Choosing N-representability conditions beyond P, Q and G: 6 electrons in 6 orbitals of the molecule CC(=O)C[SiH3]

The molecule C₃H₈OSi (SMILES CC(=O)C[SiH3], with its heavy atoms numbered from the left). Bond lengths in Å: C4–Si 1.92; C4–H9 1.09; Si–H11 1.46. We keep 6 electrons in 6 localized RHF/6-31G orbitals, and freeze the other 42. Filled in the mean field: 1 = σ(C4–H9), 2 = σ(C4–Si), 3 = σ(Si–H11). Empty: 4 = σ*(C4–Si), 5 = σ*(Si–H11), 6 = σ*(C4–H9).

H = Σ h_pq E_pq + ½ Σ (pq|rs)(E_pq E_rs − δ_qr E_ps), where E_pq = a_p†a_q + b_p†b_q, and a and b annihilate up and down electrons. Our bounds are for this finite model, defined by these rounded integrals, with h_pq = h_qp, (pq|rs) = (qp|rs) = (rs|pq) and all others zero. Repulsion integrals under 10 were replaced by their mean field. All energies are in millihartree.
h11 = −2536, h22 = −2481, h33 = −2066, h44 = −1714, h55 = −1429, h66 = −1657, h12 = −164, h13 = −13, h14 = −54, h15 = 16, h16 = −183, h23 = −74, h24 = −173, h25 = −59, h26 = −46, h34 = 101, h35 = −34, h45 = 111, h46 = −20, h56 = −19
(11|11) = 674, (11|22) = 404, (11|33) = 197, (11|44) = 344, (11|55) = 207, (11|66) = 631, (22|22) = 561, (22|33) = 268, (22|44) = 451, (22|55) = 290, (22|66) = 405, (33|33) = 568, (33|44) = 294, (33|55) = 499, (33|66) = 193, (44|44) = 413, (44|55) = 307, (44|66) = 346, (55|55) = 479, (55|66) = 203, (66|66) = 640
(12|12) = 23, (14|14) = 14, (16|16) = 156, (24|24) = 102, (25|25) = 13, (26|26) = 21, (34|34) = 18, (35|35) = 124, (45|45) = 21, (46|46) = 15
(11|12) = 22, (11|14) = 15, (11|15) = −16, (11|24) = 104, (11|26) = 23, (11|34) = −22, (11|35) = 18, (11|45) = −29, (22|12) = 24, (22|14) = 19, (22|16) = 89, (22|23) = 11, (22|24) = 74, (22|34) = −29, (22|35) = 43, (22|45) = −32, (33|12) = 11, (33|16) = 12, (33|24) = −46, (33|25) = 30, (33|35) = −89, (33|45) = −11, (44|12) = 16, (44|14) = 14, (44|16) = 74, (44|24) = 39, (44|34) = −13, (44|35) = 42, (44|45) = −16, (55|12) = 10, (55|16) = 17, (55|24) = −45, (55|25) = 21, (55|35) = −75, (66|12) = 14, (66|14) = 11, (66|15) = −14, (66|16) = −18, (66|24) = 109, (66|25) = −11, (66|26) = 16, (66|34) = −21, (66|35) = 18, (66|45) = −29
(12|14) = 15, (12|26) = 19, (12|46) = 15, (14|26) = 13, (14|46) = 13, (16|24) = 44, (24|25) = −13, (24|35) = −10, (24|45) = −12, (25|45) = −11, (26|46) = 16, (34|45) = 16

How cheaply can we bound the energy E of the lowest singlet to within 0.07? The variational 2-RDM (two-electron reduced density matrix) lower bound, or bootstrap, is a semidefinite program. Its unknowns are the one- and two-body moments (expectation values), and it minimizes ⟨H⟩ under conditions that the true state meets. The moments that it finds, the minimizer, need not be those of any state. They can be taken real, and averaged over spin rotations. We start with the sum rules ⟨N⟩ = 6, ⟨E_pq N⟩ = 6⟨E_pq⟩ and ⟨S²⟩ = 0, and with ⟨O†O⟩ ≥ 0 for every O that removes two electrons (the P condition), adds two (Q) or moves one (G). At each step we try further conditions, going on to larger ones, up to a limit, if none gains much. We shortlist them by their results, and from that list keep the cheapest that meets the target, or else the cheapest that gains at least nine tenths as much as the best.

For orbital 1, say, n1 = E11, m1 = 2 − n1, S1 is its spin, and z1, s1 and d1 project on zero, single and double occupation. A configuration lists the number of electrons in each orbital. The upper bound comes from a trial state, here the lowest singlet eigenvector, at −8971.530. Its main configurations, with their weights rounded down, are 222000 97.3%, 220020 0.89%, 022002 0.77%, 202200 0.65%, 112101 0.18%. Numbers are computed in floating point unless they are called proved. Proved bounds are rounded outwards. Unproved energies and gains can be off by 1 in their last digit, as we round them so that they add up. Working uses the printed numbers, an expectation value given without working uses the unrounded moments, and a 0 may be a small number rounded.

Step 1. P, Q and G give −8973.270, which leaves a gap of 1.740. We show a few of the moments, rounded, in units of 10⁻⁴. We mostly pick ones that differ a lot from the trial state's, or that a test below depends on.
moment | meaning | trial state | minimizer
d6 | σ*(C4–H9) doubly occupied | 80 | 87
z2 | σ(C4–Si) empty | 70 | 81
m2m3 | holes in σ(C4–Si) times holes in σ(Si–H11) | 5 | 139
m3n4 | holes in σ(Si–H11) times electrons in σ*(C4–Si) | 10 | 132
S2·S4 | spin correlation of σ(C4–Si) and σ*(C4–Si) | −11 | −12
S2·S6 | spin correlation of σ(C4–Si) and σ*(C4–H9) | 5 | 10
E61² | a pair from σ(C4–H9) to σ*(C4–H9) | −1767 | −1826
Against the trial state, the minimizer changes the terms of H that move no electrons by +2.10. Among the others, it saves most on moving a pair from σ(C4–H9) to σ*(C4–H9) (−0.91), then a pair from σ(C4–Si) to σ*(C4–Si) (−0.72), then two electrons from σ(C4–H9) and σ(C4–Si) to σ*(C4–Si) and σ*(C4–H9) (−0.64).
With K = n4 + n5 + n6 electrons excited, ⟨K(K − 1)⟩/⟨K⟩ would be 1 for double excitations alone. It is 1.03 in the trial state and 2.03 in the minimizer, whose excitations come in larger bunches.

Erdahl's T1 condition is ⟨O†O + OO†⟩ ≥ 0 for any sum O of products of three annihilators. The three-body terms cancel. T2 is like T1, but for products of a creator followed by two annihilators. The negative eigenvalues of the whole T1 matrix, over spin orbitals, add up to −602 in those units, with most weight on products of the orbitals 126 (10%), 345 (9%), 245 (9%) and 136 (8%). Those of T2 add up to −2910, led by 2†35 (4%), 3†24 (3%), 5†24 (3%) and 5†35 (3%).

To find the numbered tests, we scan thousands of simple inequalities at the minimizer, and pick a few that it breaks, favouring short ones with a large estimated gain.

(1) The spin of σ(C4–Si) can couple to σ*(C4–H9) only while that holds one electron, and S2·S6 is −¾ in a singlet and ¼ in a triplet. So S2·S6 ≤ ¼ s6.
⟨¼ s6 − S2·S6⟩ = ¼(15) − 10 = −6.25, which is impossible. The trial state gives 0.1.

(2) The spin of σ(C4–Si) can't pair fully with σ(C4–H9) and σ*(C4–Si) at once. They have spin j ≤ 1, and its product with a spin ½ is at least −(j + 1)/2. So S2·(S1 + S4) ≥ −s2.
⟨s2 + S1·S2 + S2·S4⟩ = 16 + (−10) + (−12) = −6, which is impossible. The trial state gives 2. Mixing in 6/8 ≈ 75% of the trial state would repair it, so alone it can close at most that much of the gap.

T2′ extends T2 by letting each of its two squares add its own single annihilators, on any of the same orbitals, to O. Braces limit O to some orbitals. Three sets in braces give the orbitals for each of O's three factors. Doublet or quartet limits O to that spin. We can ask that a few orbitals have a positive reduced density matrix, with only the electron numbers and spins that the other orbitals can complete. Its higher moments are new unknowns, shared with any other condition on those orbitals.
A condition's cost is its number of Lagrange multipliers: one for an equation or inequality, and r(r + 1)/2 for each spin block with r rows, which makes 2034 for P, Q and G. Its least eigenvalue is that of its matrix at the current minimizer, in the moments' units, with a row for each distinct product of operators. Its gain is the rise in the bound when we add it and solve again. A density matrix has a row for each allowed state. Higher moments are chosen to make the least eigenvalue as large as possible, even where kept conditions share them.
To search for good orbitals for a type of condition, we estimate the gains of many choices, solve with up to three of the most promising, and list the best. Other candidates may just take the orbitals of a numbered test. In all we solve with 16 conditions, and list 8.
condition | cost | least eigenvalue | gain
(2) alone | 1 | – | 0.077
density matrix of {2,6} | 15 | −3.1 | 0.103
(1) for every choice of orbitals | 30 | – | 0.111
density matrix of {1,2,4} | 105 | −0.76 | 0.146
density matrix of {1,2,6} | 105 | −0.94 | 0.511
quartet T2 on {1,2,4,6} | 300 | −11 | 0.748
T1 on {2,6}{1,2,4}{1,5,6} | 396 | −14 | 0.875
T2′ on {1,4,6}†{1,2}{2,6} | 480 | −14 | 0.546
We keep T1 on {2,6}{1,2,4}{1,5,6}, and the gap falls to 0.865.

Step 2.
moment | meaning | trial state | minimizer
m2m3 | holes in σ(C4–Si) times holes in σ(Si–H11) | 5 | 127
n4n5 | electrons in σ*(C4–Si) times electrons in σ*(Si–H11) | 6 | 124
E32² | a pair from σ(C4–Si) to σ(Si–H11) | 29 | 69
E43² | a pair from σ(Si–H11) to σ*(C4–Si) | −201 | −427
E41E62 | electrons from σ(C4–H9) to σ*(C4–Si) and from σ(C4–Si) to σ*(C4–H9) | 2 | −34
⟨K(K − 1)⟩/⟨K⟩ is 1.84, against 1.03 in the trial state.

The negative eigenvalues of T1 add up to −318, led by 345 (8%), 246 (7%), 356 (7%) and 135 (6%). Those of T2 add up to −1769, led by 2†35 (5%), 5†35 (4%), 4†35 (4%) and 3†24 (4%).

(3) This tests the amplitude for moving a pair from σ(C4–Si) to σ(Si–H11) with the T2 operators u = E23a5, v = E25a3 and w = E35a2, writing (u,v) for ⟨u†v + vu†⟩.
(u,u) = ⟨m3 − ½ m2m3 + ½ m2n5 − ½ m3n5 − 2 S2·S3⟩ = 194 − ½(127) + ½(129) − ½(381) − 2(0) = 4.5
(v,v) = ⟨m3 − ½ m2m3 + ½ m2n5 − ½ m3n5 − 2 S2·S5⟩ = 194 − ½(127) + ½(129) − ½(381) − 2(0) = 4.5
(w,w) = ⟨m2 − ½ m2m3 − ½ m2n5 + ½ m3n5 − 2 S3·S5⟩ = 171 − ½(127) − ½(129) + ½(381) − 2(0) = 233.5
(u,v) = ⟨−½ m3 + ¼ m2m3 − ¼ m2n5 + ¼ m3n5 + S2·S3 + S2·S5 − S3·S5⟩ = −½(194) + ¼(127) − ¼(129) + ¼(381) + 0 + 0 − 0 = −2.25
(u,w) = ⟨−½ E32²⟩ = −½(69) = −34.5
(v,w) = ⟨−½ E32²⟩ = −½(69) = −34.5
For O = 5u + 5v + w, (O,O) = 25(4.5) + 25(4.5) + 233.5 + 50(−2.25) + 10(−34.5) + 10(−34.5) = −344, which is impossible. The trial state gives 258.

We solve with 13 conditions, and list 7.
condition | cost | least eigenvalue | gain
T1 on {3,4,5} | 37 | −8.1 | 0.209
density matrix of {2,3,5} | 105 | −2.7 | 0.377
T2′ on {4,5}†{3}{4,5} | 115 | −7.7 | 0.136
density matrices of all pairs | 225 | −0.26 | 0.008
quartet T2 on {2,3,4,5} | 300 | −16 | 0.396
quartet T2 on {1,2,4,6} | 300 | −1.9 | 0.043
T2 on {2,3,5} | 423 | −23 | 0.256
The last addition has cut the gain of quartet T2 on {1,2,4,6} from 0.748 to 0.043. We keep the density matrix of {2,3,5}, and the gap falls to 0.488.

Step 3. The unit is now 10⁻⁵.
moment | meaning | trial state | minimizer
d6 | σ*(C4–H9) doubly occupied | 802 | 817
m1n5 | holes in σ(C4–H9) times electrons in σ*(Si–H11) | 35 | 666
m3n6 | holes in σ(Si–H11) times electrons in σ*(C4–H9) | 34 | 629
S4·S6 | spin correlation of σ*(C4–Si) and σ*(C4–H9) | −93 | −109
E41E62 | electrons from σ(C4–H9) to σ*(C4–Si) and from σ(C4–Si) to σ*(C4–H9) | 17 | −439
⟨K(K − 1)⟩/⟨K⟩ is 1.33, against 1.03 in the trial state.

The negative eigenvalues of T1 add up to −1491, led by 126 (10%), 345 (9%), 246 (8%) and 234 (8%). Those of T2 add up to −6815, led by 6†16 (4%), 4†16 (4%), 2†35 (3%) and 5†35 (3%).

(4) The spin of σ*(C4–H9) can't pair fully with σ(C4–H9) and σ*(C4–Si) at once. They have spin j ≤ 1. So S6·(S1 + S4) ≥ −s6.
⟨s6 + S1·S6 + S4·S6⟩ = 192 + (−94) + (−109) = −11, which is impossible. The trial state gives 0.8.

Three-positivity is ⟨O†O⟩ ≥ 0 for every O with terms of degree one and three, with the three-body moments as new unknowns.
We solve with 24 conditions, and list 9.
condition | cost | least eigenvalue | gain
density matrix of {3,4,5} | 105 | −2.5 | 0.056
density matrix of {1,4,6} | 105 | −2.0 | 0.046
quartet T2 on {2,3,4,5} | 300 | −31 | 0.094
T1 on {4,6}{1,2,6}{1,4,5,6} | 423 | −27 | 0.048
T2′ on {2,4,6}†{6}{1,2,4,6} | 480 | −16 | 0.059
T2′ on {3,4,5} | 606 | −23 | 0.037
T1 on {2,3,4,5,6} | 875 | −49 | 0.151
three-positivity on {3,4,5} | 1094 | −19 | 0.050
T2 on {2,4,6}†{4,6}{1,2,5,6} | 1266 | −21 | 0.114
We keep T1 on {2,3,4,5,6}, and the gap falls to 0.337.

Step 4. The unit is now 10⁻⁴.
moment | meaning | trial state | minimizer
m1m3 | holes in σ(C4–H9) times holes in σ(Si–H11) | 3 | 68
m1n5 | holes in σ(C4–H9) times electrons in σ*(Si–H11) | 3 | 71
n5n6 | electrons in σ*(Si–H11) times electrons in σ*(C4–H9) | 3 | 68
E61² | a pair from σ(C4–H9) to σ*(C4–H9) | −1767 | −1780
E61E42 | electrons from σ(C4–H9) to σ*(C4–H9) and from σ(C4–Si) to σ*(C4–Si) | −747 | −767
Against the trial state, the minimizer changes the terms of H that move no electrons by +0.84. Among the others, it saves most on moving a pair from σ(C4–H9) to σ*(C4–H9) (−0.20), then two electrons from σ(C4–H9) and σ(C4–Si) to σ*(C4–Si) and σ*(C4–H9) (−0.18), then a pair from σ(C4–Si) to σ*(C4–Si) (−0.15).
⟨K(K − 1)⟩/⟨K⟩ is 1.33, against 1.03 in the trial state.

The negative eigenvalues of T2 add up to −407, led by 6†16 (6%), 4†16 (4%), 1†16 (4%) and 5†35 (3%).

We solve with 16 conditions, and list 7.
condition | cost | least eigenvalue | gain
density matrices of all pairs | 225 | −0.17 | 0.005
density matrix of {1,2,4,6} | 860 | −0.10 | 0.143
three-positivity on {1,4,6} | 1094 | −1.0 | 0.044
T2′ on {1,2,4}†{1,6}{1,2,4,6} | 1110 | −3.7 | 0.080
T2 on {1,2,5,6}†{1,6}{1,2,4} | 1200 | −2.1 | 0.079
T2 on {2,4,6}†{4,6}{1,2,5,6} | 1266 | −1.8 | 0.076
quartet T2 on {1,2,4,5,6} | 1275 | −3.1 | 0.105
We keep the density matrix of {1,2,4,6}, and the gap falls to 0.194.

Step 5. The unit is now 10⁻⁵.
moment | meaning | trial state | minimizer
m1m3 | holes in σ(C4–H9) times holes in σ(Si–H11) | 34 | 379
m1n5 | holes in σ(C4–H9) times electrons in σ*(Si–H11) | 35 | 383
m3n6 | holes in σ(Si–H11) times electrons in σ*(C4–H9) | 34 | 371
E61² | a pair from σ(C4–H9) to σ*(C4–H9) | −17672 | −17736
E61E42 | electrons from σ(C4–H9) to σ*(C4–H9) and from σ(C4–Si) to σ*(C4–Si) | −7471 | −7667

The negative eigenvalues of T1 add up to −606, led by 235 (15%), 146 (13%), 356 (12%) and 124 (10%). Those of T2 add up to −2387, led by 1†35 (6%), 6†16 (5%), 4†35 (5%) and 2†16 (4%).

We solve with 15 conditions, and list 7.
condition | cost | least eigenvalue | gain
density matrices of all pairs | 225 | 0.31 | 0.000
density matrix of {1,2,3,5} | 860 | −1.8 | 0.065
T2′ on {1,2,3}†{3,5}{1,2,5} | 981 | −17 | 0.012
three-positivity on {1,2,3} | 1094 | −8.5 | 0.001
T2 on {2,3,4,6}†{3,5}{2,5,6} | 1200 | −11 | 0.021
T1 on {3,5}{2,4,5,6}{1,2,3,4,6} | 1264 | −24 | 0.021
quartet T2 on {1,2,4,5,6} | 1275 | −13 | 0.012
We keep the density matrix of {1,2,3,5}, and the gap falls to 0.129.

Step 6.
moment | meaning | trial state | minimizer
m2m3 | holes in σ(C4–Si) times holes in σ(Si–H11) | 54 | 75
m3n4 | holes in σ(Si–H11) times electrons in σ*(C4–Si) | 97 | 124
n4n5 | electrons in σ*(C4–Si) times electrons in σ*(Si–H11) | 61 | 89
E42² | a pair from σ(C4–Si) to σ*(C4–Si) | −16258 | −16324
E61E42 | electrons from σ(C4–H9) to σ*(C4–H9) and from σ(C4–Si) to σ*(C4–Si) | −7471 | −7634

The negative eigenvalues of T1 add up to −179, led by 246 (12%), 146 (12%), 235 (11%) and 135 (11%). Those of T2 add up to −817, led by 6†16 (6%), 2†16 (5%), 3†16 (4%) and 4†24 (4%).

We solve with 26 conditions, and list 12. From a long list like this one we also drop some at random, but never the best of all.
condition | cost | least eigenvalue | gain
density matrices of {1,3,4}, {1,3,6}, {1,4,5} and {3,4,5} | 420 | −0.36 | 0.005
density matrix of {2,3,4,5} | 860 | −0.19 | 0.032
T1 on {1,2,3}{2,4,5}{3,4,6} | 1099 | −8.8 | 0.005
T2′ on {2,3,4,5,6}†{3,5}{4,5} | 1155 | −3.9 | 0.002
quartet T2 on {2,3,4,5,6} | 1275 | −3.7 | 0.007
all of T1 | 2695 | −21 | 0.027
quartet T2 on {2,3,4,5,6}†{1,3,4,5,6}{2,3,4,5,6} | 2850 | −14 | 0.018
T2′ on {2,3,4,5} | 2928 | −11 | 0.012
quartet T2 | 4095 | −17 | 0.021
T2′ on {1,2,4,5,6}†{1,2,3}{1,2,3,4} | 4293 | −16 | 0.041
three-positivity on {2,3,4,5} | 5732 | −8.3 | 0.026
T2′ on {1,2,4,5,6}†{1,2,3,6}{2,3,4,5} | 13773 | −28 | 0.054
We keep T2′ on {1,2,4,5,6}†{1,2,3,6}{2,3,4,5}, and the gap falls to 0.075.

We stop here, as the conditions have grown too costly.

These six additions cost 16869, and fall short of the target. Leaving out each addition in turn would lose 0.001, 0.000, 0.005, 0.059, 0.011 and 0.054. For comparison, P, Q and G would leave 0.215 with all of T1 at a cost of 2695, or 0.013 with all of T2′ at a cost of 30201.

For the conditions that we kept, the Lagrange multipliers write H as a constant plus terms with nonnegative expectation values (a sum-of-squares certificate, too long to print). Rounding them and the trial state, checking in exact arithmetic and rounding the result outwards proves −8971.606 ≤ E ≤ −8971.530.
Evaluating the certificate in the trial state shows where the remaining gap is, rounded so as to add up: 0.002 in P, 0.005 in Q, 0.017 in G, 0.001 in T1 on {2,6}{1,2,4}{1,5,6}, 0.003 in T1 on {2,3,4,5,6}, 0.010 in the density matrix of {1,2,4,6}, 0.008 in the density matrix of {1,2,3,5} and 0.029 in T2′ on {1,2,4,5,6}†{1,2,3,6}{2,3,4,5}. The other condition has under 0.001.